Certifying the spin gap of acrylamide in the Pariser–Parr–Pople model

The molecule is C₃H₅NO, with the SMILES C=CC(N)=O. Its five heavy atoms, numbered in that order, have one π orbital each, and the four bonds are 1–2–3–4 and 3–5. The Hamiltonian is H = −t Σ hᵢⱼ + Σ εᵢnᵢ + U Σ nᵢ↑nᵢ↓ + Σ Vᵢⱼ(nᵢ − zᵢ)(nⱼ − zⱼ), where hᵢⱼ = Σσ (c†ᵢσ cⱼσ + h.c.) hops along a bond. Here t = 2.4 eV and U = 11.26 eV. The site energy εᵢ is −10 eV on nitrogen 4, −4 eV on oxygen 5, and 0 elsewhere. The core charge zᵢ is 2 on atom 4, and 1 elsewhere. The geometry is idealized as flat, with bonds of 1.4 Å and 120° angles; 1–2–3–5 is trans. The last sum has each pair of atoms once. At r Å apart, Vᵢⱼ is Ohno's form U/√(1 + (Ur/14.4)²) rounded to 0.01 eV, which at the shortest distances gives 7.59 eV at 1.40 Å, 5.25 eV at 2.425 Å and 4.68 eV at 2.80 Å.

For six π electrons in this finite lattice model, E(S) is the lowest energy with total spin S. Which spin lies lowest, and by how much?

Bounds are rounded outwards (lower ones down, upper ones up). Gaps and percentages come from the rounded numbers.

The Hückel levels are −10.6270, −5.1667, −2.7735, 0.8123 and 3.7550 eV, so six free electrons close a shell below a gap of 3.5858 eV. Atom by atom, the frontier orbitals are (0.59, 0.68, 0.20, −0.07, −0.39) at −2.7735 eV and (0.68, −0.23, −0.61, 0.13, 0.30) at 0.8123 eV.

S | multiplets | free electrons | E(S) ≤ (numerical eigenvector)
0 | 50 | −37.13 | −22.759
1 | 45 | −33.55 | −19.868
2 | 5 | −24.63 | −15.259

The trial states suggest Δ = E(1) − E(0) ≈ 2.891 eV, but a positive lower bound on Δ needs a lower bound on E(1) above −22.759 eV. We minimize ⟨H⟩ over moments for which ⟨A†B⟩ is a positive semidefinite matrix, and verify the dual solution in interval arithmetic. The sector enters as ⟨A†Z⟩ = 0 for Z = Σnᵢ − 6 and the total Sᶻ − S and S⁺, which annihilate a multiplet's top state. Operators that lead to an impossible sector are set to annihilate the state. Rung 0 draws A and B from 1, cᵢσ, nᵢ, nᵢ↑nᵢ↓, cᵢ↑cᵢ↓ and the spins Sᵢ, and each later rung adds a family, all together with adjoints, spin-rotated images and i ↔ j.

rung | added | moments | seconds | E(0) ≥ | E(1) ≥ | Δ ≥ | Δ ≤
0 | – | 80 and 145 | 0.1 | −25.020 | −21.909 | 0.850 | 5.152
1 | nᵢ↓cᵢ↑ on the 5 atoms | 110 and 205 | 0.2 | −23.555 | −20.902 | 1.857 | 3.687
2 | c†c and cc on all 10 pairs (the D, Q and G conditions) | 260 and 595 | 1.9 | −22.773 | −19.869 | 2.890 | 2.905

Rung 0 is the first to prove Δ > 0, and the last bracket is 0.52% as wide as the expected gap. For the other spins, a certified diagonalization gives E(2) ≥ −15.260 eV. So the ground state is a singlet, and these bounds put every other spin at least 2.890 eV higher. Here the sectors are small enough for verified Cholesky factorizations of H − E. With the numerical eigenvectors they give −22.7595 ≤ E(0) ≤ −22.7594 eV and −19.8686 ≤ E(1) ≤ −19.8685 eV, so 2.8908 ≤ Δ ≤ 2.8910 eV. The differences of each rung's two lower bounds, 2.653 and 2.904 eV from rung 1 on, are only estimates. At rung 2, a rotation-invariant mixture with only ⟨S²⟩ ≥ 2 has 260 moments and gives E(1) ≥ −20.322 eV, a loss of 0.453 eV. Keeping Sᶻ = 1 but dropping the condition on S⁺ gives −19.869 eV, with no loss at these digits.

Some uncertified moments at rung 2, beside the trial states', are:

moment | S = 0, optimum | S = 0, trial | S = 1, optimum | S = 1, trial
⟨Sᶻ₁⟩ | 0.000 | 0.000 | 0.449 | 0.449
⟨Sᶻ₂⟩ | 0.000 | 0.000 | 0.301 | 0.302
⟨Sᶻ₃⟩ | 0.000 | 0.000 | 0.027 | 0.027
⟨Sᶻ₄⟩ | 0.000 | 0.000 | 0.026 | 0.025
⟨Sᶻ₅⟩ | 0.000 | 0.000 | 0.196 | 0.196
⟨h₁₂⟩ | 1.770 | 1.774 | 0.363 | 0.362
⟨h₂₃⟩ | 0.629 | 0.624 | 1.022 | 1.022
⟨h₃₄⟩ | 1.191 | 1.193 | 1.024 | 1.024
⟨h₃₅⟩ | 1.340 | 1.342 | 1.088 | 1.089
electrons per orbital at −5.1667 | 1.983 | 1.984 | 1.896 | 1.896
electrons per orbital at −2.7735 | 1.859 | 1.858 | 1.078 | 1.077
electrons per orbital at 0.8123 | 0.213 | 0.214 | 0.883 | 0.883
electrons per orbital at 3.7550 | 0.063 | 0.061 | 0.231 | 0.231